A particle in a polyiamond of 30 triangles

·· ·· ·· ·· ·· ▼A ▲B ·· ·· ·· ·· ··
·· ·· ·· ▲C ·· ▲D ▼E ▲F ·· ·· ·· ··
▲G ▼H ▲I ▼J ▲K ▼L ▲M ▼N ▲O ▼P ▲Q ▼R
·· ·· ▼S ▲T ▼U ▲V ▼W ▲X ▼Y ·· ·· ··
·· ·· ▲Z ▼a ▲b ▼c ·· ▼d ·· ·· ·· ··

These equilateral triangles of side 1 are joined along their common edges. Bound the lowest eigenvalue λ₁ of the continuum −∇² with hard walls. Then enclose the next levels.

Bounds are rounded outwards (lower ones down, upper ones up), and the tabulated levels μ are rounded down. Gaps and ratios come from the printed bounds.

The area is 15√3/2, so Faber–Krahn gives λ₁ ≥ 1.398. Along the three lattice directions, chord lengths ℓ are at most (6, 4, 4) in N; (6, 5, 3) in K and L; (6, 4, 3) in M and O. Each chord costs at least π²/ℓ², |∇ψ|² is 2/3 of the three squared derivatives' sum, and no triangle, listed or not, has a smaller Σ1/ℓ² than the first, so λ₁ ≥ (2π²/3)(1/36 + 1/16 + 1/16) ≥ 1.005.

Crouzeix–Raviart functions are linear on each triangle and match only at edge midpoints. Their lowest level μ obeys μu = 16u − 4s, where s sums u over the other edges of an edge's two triangles. By Collatz–Wielandt, the largest s/u for any positive u on the 34 inner edges bounds μ from below:

edge | u | s | s/u ≤
AB | 5 | 17 | 3.400
BE | 17 | 5 + 28 + 25 = 58 | 3.412
CJ | 34 | 46 + 72 = 118 | 3.471
DE | 28 | 17 + 57 + 25 = 99 | 3.536
DL | 57 | 28 + 86 + 86 = 200 | 3.509
EF | 25 | 17 + 28 + 42 = 87 | 3.480
FN | 42 | 25 + 75 + 49 = 149 | 3.548
GH | 7 | 24 | 3.429
HI | 24 | 7 + 46 + 32 = 85 | 3.542
IJ | 46 | 34 + 24 + 32 + 72 = 162 | 3.522
IS | 32 | 24 + 46 + 43 = 113 | 3.532
JK | 72 | 34 + 46 + 86 + 89 = 255 | 3.542
KL | 86 | 57 + 72 + 89 + 86 = 304 | 3.535
KU | 89 | 72 + 86 + 74 + 84 = 316 | 3.551
LM | 86 | 57 + 86 + 75 + 87 = 305 | 3.547
MN | 75 | 42 + 86 + 87 + 49 = 264 | 3.520
MW | 87 | 86 + 75 + 82 + 66 = 309 | 3.552
NO | 49 | 42 + 75 + 25 + 31 = 173 | 3.531
OP | 25 | 49 + 31 + 8 = 88 | 3.520
OY | 31 | 49 + 25 + 36 = 110 | 3.549
PQ | 8 | 25 + 3 = 28 | 3.500
QR | 3 | 8 | 2.667
ST | 43 | 32 + 74 + 46 = 152 | 3.535
TU | 74 | 89 + 43 + 46 + 84 = 262 | 3.541
Ta | 46 | 43 + 74 + 20 + 25 = 162 | 3.522
UV | 84 | 89 + 74 + 82 + 53 = 298 | 3.548
VW | 82 | 87 + 84 + 53 + 66 = 290 | 3.537
Vc | 53 | 84 + 82 + 22 = 188 | 3.548
WX | 66 | 87 + 82 + 36 + 29 = 234 | 3.546
XY | 36 | 31 + 66 + 29 = 126 | 3.500
Xd | 29 | 66 + 36 = 102 | 3.518
Za | 20 | 46 + 25 = 71 | 3.550
ab | 25 | 46 + 20 + 22 = 88 | 3.520
bc | 22 | 53 + 25 = 78 | 3.546

So μ ≥ 16 − 4×103/29 = 52/29, from MW. Liu's bound 1/λ₁ ≤ 1/μ + (0.1893h)² allows for what such functions miss on triangles of side h. With h = 1 it gives λ₁ ≥ 1.684. From above, take a continuous piecewise linear ψ with these values on the lattice with h = 1/2, where dots lie on the wall:

                     ·   ·   ·
                       ·   0   ·
                 ·       ·   2   ·
               ·   ·   ·   6   6   ·
     ·   ·   ·   4   ·  10  12   8   ·   ·   ·   ·   ·
   ·   1   3   7  11  15  18  15   9   3   1   0   ·
 ·   ·   ·   6  13  18  20  18  13   6   ·   ·   ·
           ·   9  15  18  15  11   7   ·
             ·   9  12  10   ·   3   ·
           ·   3   6   6   ·   ·   ·
         ·   ·   ·   ·   ·       ·

With Σψ² = 4343 and Σψψ′ = 11077 over neighbouring pairs, λ₁ ≤ 32(13029 − 11077)/(13029 + 11077) ≤ 2.592. On finer meshes, the same two methods give:

h | edges | μ | lower | upper | gap/upper | time
1/2 | 158 | 2.119 | 2.079 | 2.580 | 19% | 9 ms
1/4 | 676 | 2.2307 | 2.219 | 2.403 | 7.7% | 20 ms
1/8 | 2792 | 2.276 | 2.273 | 2.344 | 3.0% | 40 ms
1/16 | 11344 | 2.294 | 2.293 | 2.322 | 1.2% | 0.7 s (also bounding λ₂ to λ₉)

The finest mesh also proves λ₂ ≥ ρ = 4.2. For a normalized trial state u of energy Λ < ρ and a field σ with div σ = −Λu, let η² = ∫|σ − ∇u|². Lehmann–Goerisch gives 1/λ₁ ≤ 1/Λ + ρη²/(Λ²(ρ − Λ)).

degree | triangles | η² | lower | upper Λ | gap/upper | time
2 | 120 | 0.053 | 2.23 | 2.35 | 5.1% | 10 ms
4 | 120 | 0.0134 | 2.286 | 2.3161 | 1.3% | 20 ms
2 | 272, graded | 0.00725 | 2.298 | 2.315 | 0.73% | 20 ms
4 | 424, graded | 6.3×10⁻⁵ | 2.30769 | 2.307837 | 0.0064% | 50 ms

With λ₆ ≥ 11.3 and five trial states of degree 4, the matrix form of the same bound gives:

level | Liu, h = 1/16 | lower | upper | upper over λ₁'s
2 | 4.209 | 4.21927 | 4.21934 | 1.83
3 | 6.501 | 6.54039 | 6.54113 | 2.83
4 | 7.610 | 7.63254 | 7.63274 | 3.31
5 | 8.078 | 8.11063 | 8.11116 | 3.51